Free energy of a spin-1/2 Heisenberg cluster on an open chain of 8

Quantum spins a, b, c, d, e, f, g, h of size 1/2 have H = ΣJ S·S′ = a·b + c·d + e·f + g·h + 3 (b·c + d·e + f·g). With ħ and Boltzmann's constant 1, bound F = −T ln Z at T = 1.

Bounds are rounded outwards (lower ones down, upper ones up), and the gaps between them come from the printed numbers.

There are 2⁸ = 256 states. With X = S(S + 1) = 3/4, the means mₙ of Hⁿ over them are m₁ = 0, m₂ = ΣJ²XX′/3 = (4×(3/4)² + 3×9×(3/4)²)/3 = 93/16 and, with no triangles, m₃ = −ΣJ³XX′/6 = −(4×(3/4)² + 3×27×(3/4)²)/6 = −255/32. Exact integer traces give the next ones as 23169/256, −90105/256, 10348509/4096, −118997193/8192.

Adding angular momenta, a·b ≥ −3/4, 3 b·c ≥ −9/4, c·d ≥ −3/4, 3 d·e ≥ −9/4, e·f ≥ −3/4, 3 f·g ≥ −9/4 and g·h ≥ −3/4, so H ≥ −39/4. Parallel spins give the ceiling 13/4.

Z/256 is the mean over the spectrum of φ(x) = exp(−x), whose derivatives alternate in sign. A Gauss, Radau or Lobatto rule replaces the spectrum by a few weighted nodes with the same first K moments. It fixes none, one or both of those two ends as nodes, and the others are the roots of an orthogonal polynomial. By Hermite's remainder it overestimates Z if it has a node at −39/4, and otherwise underestimates it.
K = 2: Radau gives (31/538) φ(−39/4) + (507/538) φ(31/52) ≈ 988.4 + 0.5, so F ≥ −12.442.
   Radau gives (169/262) φ(−93/52) + (93/262) φ(13/4) ≈ 3.857 + 0.014, so F ≤ −6.898.
K = 3: Lobatto gives 0.01850 φ(−39/4) + 0.6836 φ(−53/46) + (697/2340) φ(13/4) ≈ 317.4 + 2.2 + 0.01, so F ≥ −11.313.
   Gauss, from the roots of 496x² + 680x − 2883, gives 0.363257 φ(−3.19195) + 0.6367 φ(1.821) ≈ 8.840 + 0.103, so F ≤ −7.736.
K = 4: Radau, from the roots of 11152x² + 4000x − 58091, gives 0.0069882 φ(−39/4) + 0.4427 φ(−2.469) + 0.5503 φ(2.110) ≈ 119.88 + 5.23 + 0.07, so F ≥ −10.375.
   Radau, from the roots of 12176x² + 50560x − 10203, gives 0.18682 φ(−4.3453) + 0.5989 φ(0.1928) + 0.21424 φ(13/4) ≈ 14.41 + 0.49 + 0.01, so F ≤ −8.247.
K = 5: Lobatto, from the roots of 193872x² + 560360x − 444371, gives 0.003108 φ(−39/4) + 0.2639 φ(−3.538) + 0.5451 φ(0.6478) + 0.1879 φ(13/4) ≈ 53.32 + 9.08 + 0.29 + 0.01, so F ≥ −9.684.
   Gauss, from the roots of x³ + 3.9651x² − 10.135x − 15.078, gives 0.09064 φ(−5.335) + 0.49304 φ(−1.130) + 0.41632 φ(2.500) ≈ 18.81 + 1.53 + 0.03, so F ≤ −8.559.
K = 6: Radau, from the roots of x³ + 2.779x² − 10.56x − 8.897, gives 0.0012592 φ(−39/4) + 0.13286 φ(−4.641) + 0.48610 φ(−0.7374) + 0.37978 φ(2.600) ≈ 21.60 + 13.77 + 1.02 + 0.03, so F ≥ −9.141.
   Radau, from the roots of x³ + 6.345x² − 0.2508x − 17.07, gives 0.05551 φ(−5.897) + 0.3878 φ(−1.940) + 0.4148 φ(1.492) + 0.1419 φ(13/4) ≈ 20.20 + 2.70 + 0.09 + 0.01, so F ≤ −8.680.

Twenty traces took 0.03 s. Gaps are relative to −T ln 256 − F, which is 3.23 at the last row's midpoint, and some odd K are skipped.
K | F ≥ | F ≤ | gap
6 | −9.141 | −8.680 | 14%
7 | −8.936 | −8.754 | 5.6%
8 | −8.829 | −8.776 | 1.6%
9 | −8.7864 | −8.7790 | 0.23%
10 | −8.7808 | −8.7795 | 0.040%
12 | −8.779692 | −8.779664 | 0.00087%
14 | −8.77966795 | −8.77966745 | 1.5×10⁻⁵%
For the lower bound at K = 6, the floor −6.98 from a certified diagonalization gives −8.803.

Lieb's coherent-state bounds put Z/256 between those of classical spins of lengths S and S + 1. On this tree they are products of sinh(u)/u over bonds, where u is |J|/T times the two lengths. The shorter spins have u = 1/4 (×4), 3/4 (×3) and the longer ones 9/4 (×4), 27/4 (×3), so −20.93 ≤ F ≤ −5.86.

The susceptibility has χT = tr M²e^(−H/T)/Z, with M = ΣSᶻ. The same rules bound that trace, on the spectrum weighted by M², and it is divided by the opposite bound on Z. The mean of M² over all states is ΣX/3 = 2, that of M²H is (2/9)ΣJXX′ = 13/8, and higher powers of H give 173/16, 1147/128, 235/2, −182327/2048. With K = 12:
T | F ≥ | F ≤ | χT ≥ | χT ≤
4 | −22.980 | −22.979 | 1.579 | 1.580
2 | −12.767 | −12.766 | 1.186 | 1.187
1 | −8.780 | −8.779 | 0.703 | 0.704
1/2 | −7.681 | −7.674 | 0.50 | 0.53
1/4 | −7.78 | −7.31 | 0.07 | 6.25